Density-matrix bounds for SiS₂⁻ as S1–Si–S2 bends, (9e, 8o)

The model geometry is C2v, with these bond lengths in Å: each Si–S 2.02. Angle: S1–Si–S2 134°. From there the angle S1–Si–S2 is set to θ = 90°, 105°, 120°, 135°, 150°, 165° and 180°. At each point H is the Coulomb Hamiltonian of 9 electrons in the 8 natural orbitals of a ²A₁ CASSCF/cc-pVDZ solution, with 19 inner orbitals (8 a₁, 2 a₂, 2 b₁, 7 b₂) kept full. This finite model is defined by its integrals in double precision, and its lower bounds say nothing about the continuum.

Orbitals at 135° (C2v labels; main atomic weights):
1 (a₁): in-plane π(Si–S); S 3p 75%, Si 3p 23%
2 (b₂): σ(Si–S); S 3p 71%, Si 3p 27%
3 (a₁): σ(Si–S); S 3p 53%, Si 3s 44%
4 (b₁): π(Si–S); S 3p 71%, Si 3p 29%
5 (a₁): mixed; Si 3p 38%, S 3p 32%
6 (b₁): π*(Si–S); Si 3p 68%, S 3p 29%
7 (a₁): σ*(Si–S); S 3p 34%, Si 3p 30%, Si 3s 21%
8 (b₂): σ*(Si–S); Si 3p 47%, S 3p 26%, non-valence 16%

E(θ) is H's lowest doublet eigenvalue, in millihartree (mEh) from −1084.083 hartree. The correlation energy will mean its depth below Φ, the high-spin determinant of these orbitals with most weight in that state. How do the lower bounds hold up along this path, and what do they prove about its shape?

Energy bounds are rounded outwards (lower ones down, upper ones up). The gaps and percentages that follow come from the printed numbers.

⟨H⟩ is linear in the one- and two-electron density matrices (the moments), so its minimum under conditions that every state obeys is a lower bound, here certified in interval arithmetic. The minimizing moments are called the optimum. With annihilators a, occupations n = a†a and their total N, ⟨B†B⟩ ≥ 0 for any linear combination B of monomials aa (D), a†a† (Q) or a†a (G). For aaa (T1) or a†aa (T2), the three-electron terms cancel in ⟨B†B + BB†⟩ ≥ 0. With S_z = S = 1/2, the sum rules are ⟨X(N↑ − 5)⟩ = ⟨X(N↓ − 4)⟩ = ⟨XS₊⟩ = 0 for X = 1 or a†a.

Full CI gives the trial state Ψ (²A₁), which is numerically exact, so the gaps below are the lower bounds' own slack.
θ | natural occupations | weight of Φ | correlation energy | E ≤
90° | 2.00 1.97 1.97 1.96 1.01 0.04 0.03 0.02 | 0.94 | 52.2 | 31.459
105° | 1.99 1.97 1.97 1.97 1.01 0.04 0.03 0.02 | 0.95 | 47.9 | −16.038
120° | 1.99 1.98 1.97 1.97 1.01 0.03 0.02 0.02 | 0.95 | 44.6 | −37.585
135° | 1.99 1.98 1.98 1.97 1.01 0.03 0.02 0.02 | 0.96 | 43.1 | −43.628
150° | 1.99 1.98 1.98 1.97 1.00 0.03 0.03 0.01 | 0.96 | 43.5 | −37.456
165° | 1.99 1.98 1.97 1.97 1.00 0.04 0.03 0.02 | 0.95 | 45.6 | −20.352
180° | 1.99 1.97 1.97 1.97 1.00 0.05 0.04 0.02 | 0.94 | 50.5 | 6.027

Lower bounds, with each gap as a share of the correlation energy:
θ | DQ | DQG | DQG+T1 | DQG+T1+T2
90° | −172 (390%) | 23.28 (16%) | 28.46 (5.7%) | 31.231 (0.44%)
105° | −204.5 (393%) | −23.67 (16%) | −18.74 (5.6%) | −16.231 (0.40%)
120° | −227.9 (427%) | −44.99 (17%) | −40.23 (5.9%) | −37.763 (0.40%)
135° | −238.8 (453%) | −50.89 (17%) | −46.34 (6.3%) | −43.805 (0.41%)
150° | −235.2 (455%) | −44.60 (16%) | −40.17 (6.2%) | −37.639 (0.42%)
165° | −223 (444%) | −27.71 (16%) | −23.18 (6.2%) | −20.552 (0.44%)
180° | −207 (422%) | −3.06 (18%) | 2.49 (7.0%) | 5.766 (0.52%)
mean seconds | 0.3 | 0.5 | 1.0 | 7.3

Next is the DQG optimum, uncertified. An eigenvalue is the least value of a condition's mean square over B with coefficients of norm 1 (– if above −10⁻⁵).
θ | DQG gap | largest difference from Ψ's occupations | T1 eigenvalue | T2 eigenvalue | gap closed by T1
90° | 8.179 | 0.014 | −0.0092 | −0.014 | 63%
105° | 7.632 | 0.014 | −0.0087 | −0.013 | 65%
120° | 7.405 | 0.013 | −0.0081 | −0.013 | 64%
135° | 7.262 | 0.013 | −0.0079 | −0.012 | 63%
150° | 7.144 | 0.012 | −0.0077 | −0.012 | 62%
165° | 7.358 | 0.012 | −0.0076 | −0.012 | 62%
180° | 9.087 | 0.017 | −0.011 | −0.017 | 61%

At 90°, Ψ has the leading weights |22221000⟩ 0.938, |21212100⟩ 0.0082, |22211001⟩ 0.0066 (digits are occupations of that point's natural orbitals, in order). The DQG optimum violates T1, for example on orbitals 2 [π(Si–S)], 4 [σ(Si–S)], 5 [in-plane π*(Si–S)] and 6 [π*(Si–S)]. Take B₁ = a₆↓a₆↑a₅↓, B₂ = a₆↓a₄↑a₂↓ and B₃ = a₆↓a₅↑a₂↓ (braces are anticommutators).
rounded mean of | Ψ | DQG
{B₁†, B₁} = n₅↓n₆↑n₆↓ + (1−n₅↓)(1−n₆↑)(1−n₆↓) = 1 − n₅↓ − n₆↑ − n₆↓ + n₅↓n₆↑ + n₅↓n₆↓ + n₆↑n₆↓ | 0.9546 | 0.9473
{B₂†, B₂} = n₂↓n₄↑n₆↓ + (1−n₂↓)(1−n₄↑)(1−n₆↓) | 0.0042 | 0.0026
{B₃†, B₃} = n₂↓n₅↑n₆↓ + (1−n₂↓)(1−n₅↑)(1−n₆↓) | 0.0046 | 0.0008
{B₁†, B₂} = [n₆↓ + (1−n₆↓)]a†₅↓a†₆↑a₄↑a₂↓ = a†₅↓a†₆↑a₄↑a₂↓ | 0.0283 | 0.0514
{B₁†, B₃} = [n₆↓ + (1−n₆↓)]a†₅↓a†₆↑a₅↑a₂↓ = a†₅↓a†₆↑a₅↑a₂↓ | −0.0228 | −0.0397
{B₂†, B₃} = [n₂↓n₆↓ − (1−n₂↓)(1−n₆↓)]a†₄↑a₅↑ = −(1 − n₂↓ − n₆↓)a†₄↑a₅↑ | 0.0024 | 0.0021
For B = B₁ − 6B₂ + 7B₃, the last column gives ⟨B†B + BB†⟩ = 0.9473 + 36×0.0026 + 49×0.0008 − 12×0.0514 − 14×0.0397 − 84×0.0021 = −0.2689, against 0.4708 in Ψ. Alone, this 3×3 block, the better of two tried, gives E ≥ 23.37, closing 1.1% of the gap.

At 135°, Ψ has the leading weights |22221000⟩ 0.957, |22201200⟩ 0.0045, |21211101⟩ 0.0036. The DQG optimum violates T1, for example on orbitals 2 [σ(Si–S)], 5 [mixed] and 7, 8 [σ*(Si–S)]. Take B₁ = a₈↓a₇↓a₂↓ and B₂ = a₈↓a₅↓a₂↓.
rounded mean of | Ψ | DQG
{B₁†, B₁} = n₂↓n₇↓n₈↓ + (1−n₂↓)(1−n₇↓)(1−n₈↓) = 1 − n₂↓ − n₇↓ − n₈↓ + n₂↓n₇↓ + n₂↓n₈↓ + n₇↓n₈↓ | 0.0024 | 0.0020
{B₂†, B₂} = n₂↓n₅↓n₈↓ + (1−n₂↓)(1−n₅↓)(1−n₈↓) | 0.0025 | 0.0006
{B₁†, B₂} = [n₂↓n₈↓ − (1−n₂↓)(1−n₈↓)]a†₇↓a₅↓ = −(1 − n₂↓ − n₈↓)a†₇↓a₅↓ | −0.0023 | −0.0035
In the last column the cross term's size exceeds the Cauchy–Schwarz limit √(0.0020×0.0006) = 0.0011. For B = B₁ + B₂, ⟨B†B + BB†⟩ = 0.0020 + 0.0006 − 2×0.0035 = −0.0044, against 0.0003 in Ψ. Alone, this 2×2 block gives E ≥ −50.80, closing 1.2% of the gap.

That optimum also violates T2, for example on orbitals 4 [π(Si–S)], 5 [mixed] and 6 [π*(Si–S)]. Take B₁ = a†₅↑a₆↓a₅↓ and B₂ = a†₆↑a₆↓a₄↓.
rounded mean of | Ψ | DQG
{B₁†, B₁} = (1−n₅↑)n₅↓n₆↓ + n₅↑(1−n₅↓)(1−n₆↓) = n₅↑ − n₅↑n₅↓ − n₅↑n₆↓ + n₅↓n₆↓ | 0.9723 | 0.9731
{B₂†, B₂} = n₄↓(1−n₆↑)n₆↓ + (1−n₄↓)n₆↑(1−n₆↓) | 0.0024 | 0.0012
{B₁†, B₂} = −[n₆↓ + (1−n₆↓)]a†₅↓a†₆↑a₅↑a₄↓ = −a†₅↓a†₆↑a₅↑a₄↓ | −0.0354 | −0.0513
In the last column the cross term's size exceeds the Cauchy–Schwarz limit √(0.9731×0.0012) = 0.0342. For B = B₁ + 13B₂, ⟨B†B + BB†⟩ = 0.9731 + 169×0.0012 − 26×0.0513 = −0.1579, against 0.4575 in Ψ. Alone, this 2×2 block gains next to nothing.

At 180°, where the DQG gap is largest in mEh, Ψ has the leading weights |22221000⟩ 0.941, |21211101⟩ 0.0063, |22201200⟩ 0.0061. The DQG optimum violates T1, for example on orbitals 4 [σ(Si–S)] and 6, 7 [π*(Si–S)]. For B = a₇↑a₆↑a₄↓, {B†, B} = n₄↓n₆↑n₇↑ + (1−n₄↓)(1−n₆↑)(1−n₇↑) = 1 − n₄↓ − n₆↑ − n₇↑ + n₄↓n₆↑ + n₄↓n₇↑ + n₆↑n₇↑ has the mean 0.006 in Ψ, but −0.004 in that optimum. Alone, this inequality gives E ≥ −3.04, closing 0.2% of the gap.

That optimum also violates T2, for example on orbitals 2 [σ(Si–S)], 7 [π*(Si–S)] and 8 [σ*(Si–S)]. For B = a†₇↑a₈↑a₂↑, {B†, B} = n₂↑(1−n₇↑)n₈↑ + (1−n₂↑)n₇↑(1−n₈↑) = n₇↑ − n₂↑n₇↑ + n₂↑n₈↑ − n₇↑n₈↑ has the mean 0.003 in Ψ, but −0.003 in that optimum. Alone, this inequality gains next to nothing.

One point's lower bound and another's upper bound enclose E(180°) − E(135°), which the trial energies put at 49.655.
conditions | at least | at most | width over that
DQG | −3.06 − (−43.628) = 40.568 | 6.027 − (−50.89) = 56.917 | 33%
DQG+T1 | 2.49 − (−43.628) = 46.118 | 6.027 − (−46.34) = 52.367 | 13%
DQG+T1+T2 | 5.766 − (−43.628) = 49.394 | 6.027 − (−43.805) = 49.832 | 0.88%
DQG+T1 proves that 135° is the lowest of these points in this orbital space, whereas DQG cannot rule out 120° or 150°.